The transverse-field Ising model on a 9-site fragment of the face-centred cubic lattice, at Γ = 2

With Pauli matrices on 9 sites, H = C − Γ Σ Xᵢ and C = Σ J ZᵢZⱼ over 13 bonds:
J = 2 on 1–2, 2–5, 7–9, 8–9
J = 1 on 1–5, 3–4, 3–6, 4–6, 7–8
J = −1 on 1–4, 4–5, 6–7, 6–8
Bound the lowest energy E₀.

Bounds are rounded outwards (lower ones down, upper ones up), and the values g(b) are rounded down before they are summed. Errors come from the printed bounds.

C is least, −11, in 6 configurations, such as {2,6,7,8} down, which frustrates 1–5, 3–4, 7–8. So −11 − 9×2 = −29 ≤ E₀ ≤ −18, the energy with every X = 1. Give each site half of its bonds' energy, of size at most ½Σ|J|. Xᵢ anticommutes with that, so E₀ ≥ −√(2² + 1²) − 8×√(2² + 2²) ≥ −24.864. That ignores frustration. Sharing out only 0.9C, and bounding the rest by C's minimum, E₀ ≥ −0.1×11 − √(2² + 0.9²) − 8×√(2² + 1.8²) ≥ −24.819.

No off-diagonal element is positive, so E₀ ≥ min Hψ/ψ over configurations, for any ψ > 0 (Barta). Take ψ = r^(C/2) with r = 0.815. If flipping site i raises C by 2bᵢ, then Hψ/ψ = Σ g(bᵢ) with g(b) = −b/2 − 2×0.815ᵇ, which is at least −2.883 at b = 4, −2.329 at 2, −2 at 0, −2.012 at −2, −2.534 at −4. The worst configuration at each value of C:
C | configurations | down spins of the worst | Hψ/ψ
−11 | 6 | {2,6,7,8} | 3g(4) + 5g(2) + g(0) ≥ −22.294
−7 | 62 | {2,3,6,7} | 3g(4) + 2g(2) + 3g(0) + g(−2) ≥ −21.319
−3 | 182 | {1,4,5} | 2g(4) + 3g(2) + g(0) + 2g(−2) + g(−4) ≥ −21.311
1 | 126 | {2,3,6} | 2g(4) + 2g(2) + g(0) + g(−2) + 3g(−4) ≥ −22.038
5 | 90 | {1,3,4,5,6} | g(4) + 2g(2) + g(0) + g(−2) + 4g(−4) ≥ −21.689
9 | 34 | {2,3,4,6} | g(4) + 2g(0) + g(−2) + 5g(−4) ≥ −21.565
13 | 10 | {4,6} | g(2) + 2g(−2) + 6g(−4) ≥ −21.557
17 | 2 | {3,4,6} | g(−2) + 8g(−4) ≥ −22.284
So Barta's bound is E₀ ≥ −22.294.

The eigenvector certifies −20.53120 ≤ E₀ ≤ −20.53119. It has mean X ≈ 0.87, and weight ≈ 0.14 on the 6 minima of C. Optimized Barta and Rayleigh bounds, with sizes counted after symmetry, and errors from that upper end relative to the 2.53119 that it gains below −18:
  log ψ ∝ C (1 parameter): −22.288 (69%) and −20.421 (4.4%)
  a weight per bond (5 parameters): −21.385 (34%) and −20.485 (1.8%)
  + ZᵢZⱼ at distance 2 (8 parameters): −20.707 (6.9%) and −20.5280 (0.13%)
  + all ZᵢZⱼ (13 parameters): −20.636 (4.1%) and −20.5307 (0.019%)
  + any function of each bᵢ (16 parameters): −20.579 (1.9%) and −20.5310 (<0.01%)
Minimizing ⟨H⟩ subject only to ⟨O†O⟩ ≥ 0 needs no enumeration. It gives −20.705 (6.9%; 43 moments) with O spanned by 1 and single Paulis, −20.705 (6.9%; 83 moments) with bond ZZ too and −20.5324 (0.048%; 403 moments, 0.3 s) with all bond strings.

The two simple lower bounds at other fields, each retuned, with wC shared out among the sites and the rest bounded by C's minimum:
Γ | w | anticommutation ≥ | r | Barta ≥ | E₀ ≤
0.25 | 0.1 | −12.74 | 0.52 | −11.65 | −11.35
1 | 0.45 | −17.91 | 0.717 | −15.37 | −13.76
3 | 1 | −32.01 | 0.8635 | −30.20 | −28.76
10 | 1 | −91.64 | 0.9528 | −91.12 | −90.58